The lowest π level of charges 5 and −2 at R = 0.57, by local energies

In atomic units and in the 3D continuum, one electron has h = −∇²/2 − 5/r₁ + 2/r₂, with the two centres fixed 0.57 apart. Bound its lowest energy E with angular momentum 1 about the axis.

Final and intermediate bounds are rounded outwards (lower ones down, upper ones up), with their coefficients and those of P rounded in the safe direction. Gaps come from the printed bounds.

1. One centre. Dropping 2/r₂ leaves an atom, whose lowest level here has n = 2: E ≥ −5²/8 = −3.125.

2. Separation. Put ξ = (r₁ + r₂)/0.57, η = (r₂ − r₁)/0.57, x = (1 − η)/2 and ψ = ρe^(iφ)·(ξ + c)^σ·e^(βη − pξ)P(x), with σ = 1.71/(2p) − 2. Then hψ/ψ + 2p²/0.57² = (GP/P − f)/(2r₁r₂), where y = 1/(ξ + c),
f = σ[2pc + σ + 3 − 2(p(c² − 1) + c(σ + 1))y + (σ − 1)(c² − 1)y²] and GP = x(1 − x)(4(p² − β²)P + 4βP′ − P″) + (1 − 2x)((4β − 3.99)P − 2P′).
By Barta's inequality, P > 0 and GP ≥ P·max f prove that h, at angular momentum 1, is at least −2p²/R², with R the distance between the centres. P comes from the power series, and a polynomial is nonnegative on [0, 1] if its coefficients' running sums are. Here ρ and φ are cylindrical coordinates.
At p = 0.5, σ = 1.71 − 2 = −0.29, and c = 0.7 gives f ≤ −0.988 + 0.141y − 0.190y² ≤ −0.961 for 0 < y ≤ 1/1.7.
With β = 0.8, P = 1 has GP + 0.961P = 0.171 + 0.02x + 1.56x², with running sums 0.171, 0.191, 1.751.
So E ≥ −2·0.5²/0.57² = −5000/3249 ≥ −1.53894.
At p = 0.473, σ = 1.71/0.946 − 2 ≈ −0.19239, and c = 0.6 gives f ≤ −0.6493 + 0.0700y − 0.1468y² ≤ −0.6409 for 0 < y ≤ 1/1.6.
With β = 0.6, P = 1 − 0.48x has GP + 0.6409P = 0.0109 + 0.018484x + 0.43232432x² − 0.26164032x³, with running sums 0.0109, 0.029384, 0.46170832, 0.200068.
So E ≥ −2·0.473²/0.57² ≥ −1.37722.
At p = 0.4675, σ = 1.71/0.935 − 2 ≈ −0.17112, and c = 0.6 gives f ≤ −0.58008 + 0.06781y − 0.12825y² ≤ −0.57111 for 0 < y ≤ 1/1.6.
With β = 0.475, P = 1 − 0.76x + 0.137x² has GP + 0.57111P = 0.00111 + 0.0000814x − 0.00052393x² + 0.026697325x³ + 0.003873675x⁴, with running sums 0.00111, 0.0011914, 0.00066747, 0.027364795, 0.03123847.
So E ≥ −2·0.4675²/0.57² ≥ −1.34538.
At p = 0.4672, σ = 1.71/0.9344 − 2 ≈ −0.16995, and c = 0.6 gives f ≤ −0.57624 + 0.06765y − 0.12725y² ≤ −0.56724 for 0 < y ≤ 1/1.6.
With β = 0.5, P = 1 − 0.7114x + 0.0994x² + 0.0049x³ has GP + 0.56724P = 0.00004 + 0.000454824x − 0.000023434304x² + 0.005752680288x³ + 0.00209373248x⁴ + 0.000621793536x⁵, with running sums 0.00004, 0.000494824, 0.000471389696, 0.006224069984, 0.008317802464, 0.008939596.
So E ≥ −2·0.4672²/0.57² ≥ −1.34365.

3. A trial state. Take ρe^(iφ)·e^(−0.5ξ)Y with Y = 1 + η + 0.4η². The volume element is (ξ² − η²)dξ dη. So for charges Z₁ and Z₂ and a decay rate w in ξ, ⟨h⟩ = 2⟨w²(ξ² − 1) + (1 − η²)Y′²/Y² − R(Z₁ + Z₂)ξ − R(Z₁ − Z₂)η⟩/(R²⟨ξ² − η²⟩), with separate averages over ξ and η. The prefactor is harmonic, so it only changes the weights. The weight (ξ² − 1)e^(−ξ) on ξ > 1 gives ⟨ξ⟩ = 7/2 and ⟨ξ²⟩ = 15. Also
Y² = 1 + 2η + 1.8η² + 0.8η³ + 0.16η⁴ and (1 − η²)Y′² = 1 + 1.6η − 0.36η² − 1.6η³ − 0.64η⁴.
The weight (1 − η²)Y² has mean 2404/2625 on |η| < 1, and gives ⟨η⟩ = 205/601, ⟨η²⟩ = 475/1803 and ⟨(1 − η²)Y′²/Y²⟩ = 382/601. So
⟨h⟩ ≈ 2(0.5²·14 + 0.6356073 − 1.71·3.5 − 3.99·0.3410982)/(0.57²(15 − 0.2634498)), and ⟨h⟩ ≤ −1.34103.

Result: −1.34365 ≤ E ≤ −1.34103. Relative to the trial state's total binding, 1.34103, the gaps are 133% (one centre), 14.8% (P of degree 0), 2.7% (P of degree 1), 0.32% (P of degree 2) and 0.20% (P of degree 3). Numerical separation gives −1.34251 (uncertified), 0.00114 above the lower bound and 0.00148 below the upper. At p = 0.4672, the best functions of ξ and η would have max f ≈ −0.568728 and min GP/P ≈ −0.566026 (uncertified), where the proof has −0.56724 for both.
With the centres' own energy −10/0.57, the total lies between −18.88751 and −18.88488, at least 15.75988 below the separated limit −25/8.

Second case. One electron has h = −∇²/2 − 5/r₁ + 2/r₂, with the two centres fixed 1.1 apart.

1. One centre. As in the last case.

2. Separation. Put ξ = (r₁ + r₂)/1.1, η = (r₂ − r₁)/1.1, x = (1 − η)/2 and ψ = ρe^(iφ)·(ξ + c)^σ·e^(βη − pξ)P(x), with σ = 3.3/(2p) − 2. Then hψ/ψ + 2p²/1.1² = (GP/P − f)/(2r₁r₂), where y = 1/(ξ + c),
f = σ[2pc + σ + 3 − 2(p(c² − 1) + c(σ + 1))y + (σ − 1)(c² − 1)y²] and GP = x(1 − x)(4(p² − β²)P + 4βP′ − P″) + (1 − 2x)((4β − 7.7)P − 2P′).
At p = 1.11, σ = 3.3/2.22 − 2 ≈ −0.51351, and c = 0.87 gives f ≤ −2.268 + 0.158y − 0.188y² ≤ −2.234 for 0 < y ≤ 1/1.87.
With β = 1.4, P = 1 has GP + 2.234P = 0.134 + 1.2884x + 2.9116x², with running sums 0.134, 1.4224, 4.334.
So E ≥ −2·1.11²/1.1² ≥ −2.03653.
At p = 1.041, σ = 3.3/2.082 − 2 ≈ −0.41499, and c = 0.83 gives f ≤ −1.7898 + 0.1343y − 0.1826y² ≤ −1.7651 for 0 < y ≤ 1/1.83.
With β = 1.2, P = 1 − 0.57x has GP + 1.7651P = 0.0051 + 0.005617x + 1.66768332x² − 0.81240732x³, with running sums 0.0051, 0.010717, 1.67840032, 0.865993.
So E ≥ −2·1.041²/1.1² ≥ −1.79121.
At p = 1.026, σ = 3.3/2.052 − 2 ≈ −0.39181, and c = 0.82 gives f ≤ −1.6812 + 0.1275y − 0.1786y² ≤ −1.6584 for 0 < y ≤ 1/1.82.
With β = 1.3, P = 1 − 0.421x − 0.178x² has GP + 1.6584P = 0.0004 − 0.0001824x + 0.225354416x² + 0.341721072x³ − 0.453774688x⁴, with running sums 0.0004, 0.0002176, 0.225572016, 0.567293088, 0.1135184.
So E ≥ −2·1.026²/1.1² ≥ −1.73997.
At p = 1.0233, σ = 3.3/2.0466 − 2 ≈ −0.38757, and c = 0.82 gives f ≤ −1.66292 + 0.12942y − 0.17617y² ≤ −1.63915 for 0 < y ≤ 1/1.82.
With β = 1.1, P = 1 − 0.8305x + 0.0586x² + 0.0308x³ has GP + 1.63915P = 0.00015 + 0.000107485x + 0.00009394942x² + 0.201700793996x³ − 0.185170289368x⁴ + 0.020063995952x⁵, with running sums 0.00015, 0.000257485, 0.00035143442, 0.202052228416, 0.016881939048, 0.036945935.
So E ≥ −2·1.0233²/1.1² ≥ −1.73082.
At p = 1.0226, σ = 3.3/2.0452 − 2 ≈ −0.38647, and c = 0.82 gives f ≤ −1.65816 + 0.12993y − 0.17553y² ≤ −1.63411 for 0 < y ≤ 1/1.82.
With β = 1.1, P = 1 − 0.833x + 0.0555x² + 0.0269x³ + 0.0044x⁴ has GP + 1.63411P = 0.00011 + 0.00032941x + 0.00011181268x² + 0.00048360004x³ + 0.034564773056x⁴ − 0.0336139684x⁵ + 0.002891490624x⁶, with running sums 0.00011, 0.00043941, 0.00055122268, 0.00103482272, 0.035599595776, 0.001985627376, 0.004877118.
So E ≥ −2·1.0226²/1.1² ≥ −1.72845.

3. A trial state. Take ρe^(iφ)·e^(−1.13ξ)Y with Y = 1 + 2η + 1.4η². The weight (ξ² − 1)e^(−2.26ξ) on ξ > 1 gives ⟨ξ⟩ = 37219/18419 and ⟨ξ²⟩ ≈ 4.576434. Also
Y² = 1 + 4η + 6.8η² + 5.6η³ + 1.96η⁴ and (1 − η²)Y′² = 4 + 11.2η + 3.84η² − 11.2η³ − 7.84η⁴.
The weight (1 − η²)Y² has mean 632/375 on |η| < 1, and gives ⟨η⟩ = 40/79, ⟨η²⟩ = 575/1659 and ⟨(1 − η²)Y′²/Y²⟩ = 128/79. So
⟨h⟩ ≈ 2(1.13²·3.576434 + 1.620253 − 3.3·2.020685 − 7.7·0.5063291)/(1.1²(4.576434 − 0.3465943)), and ⟨h⟩ ≤ −1.71156.

Result: −1.72845 ≤ E ≤ −1.71156. Relative to the trial state's total binding, 1.71156, the gaps are 82.6% (one centre), 19.0% (P of degree 0), 4.7% (P of degree 1), 1.7% (P of degree 2), 1.1% (P of degree 3) and 0.99% (P of degree 4). Numerical separation gives −1.72768 (uncertified). At p = 1.0226, the best functions of ξ and η would have max f ≈ −1.635249 and min GP/P ≈ −1.633309 (uncertified), where the proof has −1.63411 for both.
With the centres' own energy −10/1.1, the total lies between −10.81936 and −10.80246, at least 7.67746 below the separated limit −25/8.